The best shape of cluster for the ionic Hubbard model on the body-centred cubic lattice at n = 5/3

Spin-½ electrons move on an infinite three-dimensional lattice with sites A and B in each cell. Each cell's bonds, with the far end's cell offset in brackets, are A–B, B–A(1,0,0), B–A(0,1,0), B–A(0,0,1), B–A(1,1,0), B–A(1,0,1), B–A(0,1,1), B–A(1,1,1). Each site has eight bonds.

  H = −Σ_bonds t T_ij + Σ_sites [U d_i + ε n_i],

with T_ij = Σ_σ (c†_iσ c_jσ + h.c.), n_i = n_i↑ + n_i↓ and d_i = n_i↑ n_i↓. Here t = 1 and U = 3; ε = −3 on A; ε = 3 on B. There are n = 5/3 electrons per site, or 10/3 per cell, and e is the ground-state energy per site.

Which of these clusters of five sites gives the highest lower bound on e? Sites are named by position, so B100 is site B of cell (1,0,0).
  (a) A001 B001 B010 A011 A012
  (b) A000 B000 B001 B010 A011
  (c) A000 B000 A001 B001 A002
  (d) A000 B000 A001 A010 A011
  (e) B000 B001 B010 A011 B011
  (f) A000 B000 A001 B001 A011
  (g) B000 A001 B001 B010 A011
  (h) B000 A001 B001 A011 A101
  (i) B000 B001 B010 A011 A111

Bounds are rounded outwards (lower ones down, upper ones up). Gaps come from the printed numbers.

Averaging a ground state over the lattice's symmetries keeps its energy and gives equivalent terms equal means. So if a cluster operator h has the same total coefficient, for each type of term, as one cell of H − μ Σ n_i, then 2e − (10/3)μ = ⟨h⟩, which is at least the lowest level λ of h over all sectors of particle number and Sᶻ. Each bound has its own best μ, and a cluster's means refer to a mixture of the lowest states of h with the right density. A cell has eight bonds, so with the sites numbered as listed, equal weights are:
cluster | bonds | shape | weight of a bond | of a site (A, B)
(a) | 12 24 25 34 | tree | 2 | 1/3, 1/2
(b) | 12 25 35 45 | tree | 2 | 1/2, 1/3
(c) | 12 23 34 45 | path | 2 | 1/3, 1/2
(d) | 12 23 24 25 | star | 2 | 1/4, 1
(e) | 14 24 34 45 | star | 2 | 1, 1/4
(f) | 12 23 25 34 45 | 4-ring, one dangling site | 8/5 | 1/3, 1/2
(g) | 12 15 23 35 45 | 4-ring, one dangling site | 8/5 | 1/2, 1/3
(h) | 12 14 15 23 34 35 | three 4-rings | 4/3 | 1/3, 1/2
(i) | 14 15 24 25 34 35 | three 4-rings | 4/3 | 1/2, 1/3

Upper bounds come from trial states. Uncorrelated sites, filled at random so as to minimize just the on-site terms, have energy 1. A Hartree–Fock state with no appreciable local spins and about equal densities on equivalent sites gives e ≤ 0.3164. Separate rods holding 9/16 of the bonds, in matrix-product states of bond dimension 50, give e ≤ 0.5746. A gap is the distance from a lower bound to 0.3164, relative to the energy 1 − 0.3164 = 0.6836 gained over the uncorrelated sites.

Each bound is at its best μ. N lists the particle numbers in one optimal mixture, with uncertified probabilities.
cluster | equal weights | optimized weights | gap | N | seconds
(a) | −1.0725 | −0.7759 | 160% | 8 (0.55), 9 (0.45) | 0.1
(b) | −1.0850 | −0.7706 | 159% | 8 (0.78), 9 (0.22) | 0.1
(c) | −0.9207 | −0.7769 | 160% | 8 (0.55), 9 (0.45) | 0.1
(d) | −0.7894 | −0.7894 | 162% | 8 (0.29), 9 (0.71) | <0.1
(e) | −0.7694 | −0.7694 | 159% | 8 | 0.1
(f) | −0.8842 | −0.7750 | 160% | 8 (0.55), 9 (0.45) | 0.1
(g) | −0.8743 | −0.7703 | 159% | 8 (0.78), 9 (0.22) | 0.1
(h) | −0.7741 | −0.7741 | 160% | 8 (0.55), 9 (0.45) | <0.1
(i) | −0.7700 | −0.7700 | 159% | 8 (0.78), 9 (0.22) | <0.1

Cluster (e) is best either way. More bonds do not settle it: (h) has 6, against 4 in (e). Reweighting helps (b) most, by 0.3144.

For (e) the weights, at μ = 10.91, round to
  h = −8(T_14 + T_24 + T_34 + T_45)/4 + 3 d_4 + 3(d_1 + d_2 + d_3 + d_5)/4 − 13.91 n_4 − 7.91(n_1 + n_2 + n_3 + n_5)/4.
With 0, 1, 2, … electrons the lowest levels are about 0.00, −15.13, −27.83, −29.79, −31.75, −33.70, −35.20, −36.55, −37.905, −37.85, −37.64. The proved minimum gives e ≥ [−37.9055 + 10.91 × 10/3]/2 ≥ −0.7695. Keeping more decimals of the minimum gives −0.7694.

The gap 1.0858 of (e) splits among the terms of H by the difference of their uncertified means:
term | coefficient per site | mean in the bound | in the best trial state | part of the gap
T_ij | −4 | 0.62542 | 0.31091 | 1.258
d_i on A | 1.5 | 0.78804 | 0.85499 | 0.100
d_i on B | 1.5 | 0.58905 | 0.55032 | −0.058
n_i on A | −1.5 | 1.77778 | 1.84932 | −0.107
n_i on B | 1.5 | 1.55556 | 1.48401 | −0.107

Two shapes can share H, each adding its own λ. Pairing (e) with (a), (b), (c), (d), (f), (g), (h) or (i) gains nothing at this precision.

Result: −0.7694 ≤ e ≤ 0.3164, a gap of 159%. The lower bound comes from cluster (e), as worked above.

With U set to zero, the optimized bounds become (a) −2.8481, (b) −2.8481, (c) −2.8481, (d) −2.8481, (e) −2.8475, (f) −2.8481, (g) −2.8481, (h) −2.8481 and (i) −2.8481, so the lead is unchanged.